Lower bounds from spin-reflection positivity for an 11-site piece of the triangular lattice in the attractive Hubbard model

The sites, with one orbital each, lie on a triangular grid:

   1       2
 3   4   5   6
   7   8   9
    10  11

The 20 nearest-neighbour bonds are 3–4–5–6, 7–8–9, 10–11, 1–3, 1–4, 2–5, 2–6, 3–7, 4–7, 4–8, 5–8, 5–9, 6–9, 7–10, 8–10, 8–11 and 9–11. The Hamiltonian is H = −t Σ hᵢⱼ + U Σ nᵢ↑nᵢ↓, where hᵢⱼ = Σσ (c†ᵢσ cⱼσ + h.c.) hops along a bond. Here t = 1 and U = −4, so energies are in units of t.

E(N) is the lowest energy of this finite lattice model with N electrons. We certify E(4) and its even neighbours.

Bounds are rounded outwards (lower ones down, upper ones up), unless marked ≈. Differences and percentages come from the printed numbers.

Every multiplet of 4 electrons has a state with two of each spin. Its amplitudes form a 55×55 matrix W, indexed by the up and down occupations a and b. H acts as L(W) = TW + WT + D∘W, where T is the one-body operator for two spinless fermions, ∘ multiplies entries and D(a, b) = −4a·b. So D is minus a Gram matrix.

Replacing a Hermitian W by |W| can't raise that term and changes no other, so some lowest state has W₀ ⪰ 0 (Lieb). If W ≻ 0 and L(W) ⪰ eW, then E(4) tr(W₀W) = tr(W₀L(W)) ≥ e tr(W₀W). This matrix form of Barta's bound needs only 55×55 factorizations for 3,025 amplitudes. The one-electron levels are −4.060, −2.372, −1.811, −0.373, 0, 0.417, 1, 1.511, 1.537, 1.944 and 2.208. W = 1 has L(W) = 2T − 8, so the lowest two give e ≈ 2×(−6.432) − 8 = −20.864. The best determinant found gives −14.57087 and a converged Lanczos vector −15.47213. Errors below are measured from the latter, as shares of the correlation energy between the two, 0.90126.

The matrix exp(−βT) is a number-projected BCS state, and multiplying its entries by exp(−gD), a Gutzwiller factor, keeps it positive. With tr W² = 1 and δ = 10⁻⁷ added to the diagonal, the largest e and the Rayleigh quotient bracket E(4) (a dash is below −100):

β | g = 0 | g = 0.05 | g = 0.1 | g = 0.2 | g = 0.3
0.3 | [−16.7, −14.0] | [−17.0, −13.4] | [−17.4, −12.8] | [−18.2, −11.6] | [−18.8, −10.5]
0.5 | [−35, −14.96] | [−16.05, −14.88] | [−16.38, −14.55] | [−17.2, −13.3] | [−17.9, −12.0]
0.7 | [–, −14.99] | [−22.2, −15.21] | [−15.92, −15.17] | [−16.6, −14.3] | [−17.4, −12.9]
1.5 | [–, −14.64] | [−38, −15.09] | [−21.6, −15.35] | [−17.4, −15.11] | [−17.0, −14.0]
3 | [–, −14.56] | [−52, −15.01] | [−36, −15.29] | [−27, −15.15] | [−23.5, −14.1]
10 | [–, −14.50] | [−89, −14.94] | [−65, −15.21] | [−49, −15.10] | [−42, −14.1]

The best lower bound here, at β = 0.7 and g = 0.1, errs by 50%, and the best upper bound, at β = 1.5 and g = 0.1, by 14%. The latter state's own lower bound is worse than that of W = 1. Lanczos vectors grown from W = 1 needn't be positive, so δ is tuned for their lower bounds.

steps | least eigenvalue of W | δ | E(4) ≥ | error | E(4) ≤ | error
4 | −0.02 | 0.1 | −16.42 | 105% | −15.015 | 51%
8 | −5×10⁻⁴ | 0.03 | −16.48 | 112% | −15.438 | 3.8%
12 | 2×10⁻⁴ | 0.003 | −15.64 | 19% | −15.47158 | 0.061%
16 | 8×10⁻⁴ | 3×10⁻⁴ | −15.490 | 2.0% | −15.47212 | 0.0011%

After 51 Lanczos steps, W's eigenvalues begin 0.886, 0.290, 0.165, 0.164 and 0.134. With δ = 10⁻⁷ it proves −15.47214 ≤ E(4) ≤ −15.47213, in 0.01 s. Other sectors go the same way.

N | size of W | free electrons | E(N) ≥ | E(N) ≤ | E(N) − E(N − 2)
2 | 11 | −8.120 | −8.9752 | −8.9751 | –
4 | 55 | −12.864 | −15.4722 | −15.4721 | [−6.4971, −6.4969]
6 | 165 | −16.486 | −21.3258 | −21.3257 | [−5.8537, −5.8535]
8 | 330 | −17.232 | −25.5112 | −25.5111 | [−4.1855, −4.1853]

So at N = 4 the next pair costs 0.6432 to 0.6436 more than the last, against 1.122 for free electrons.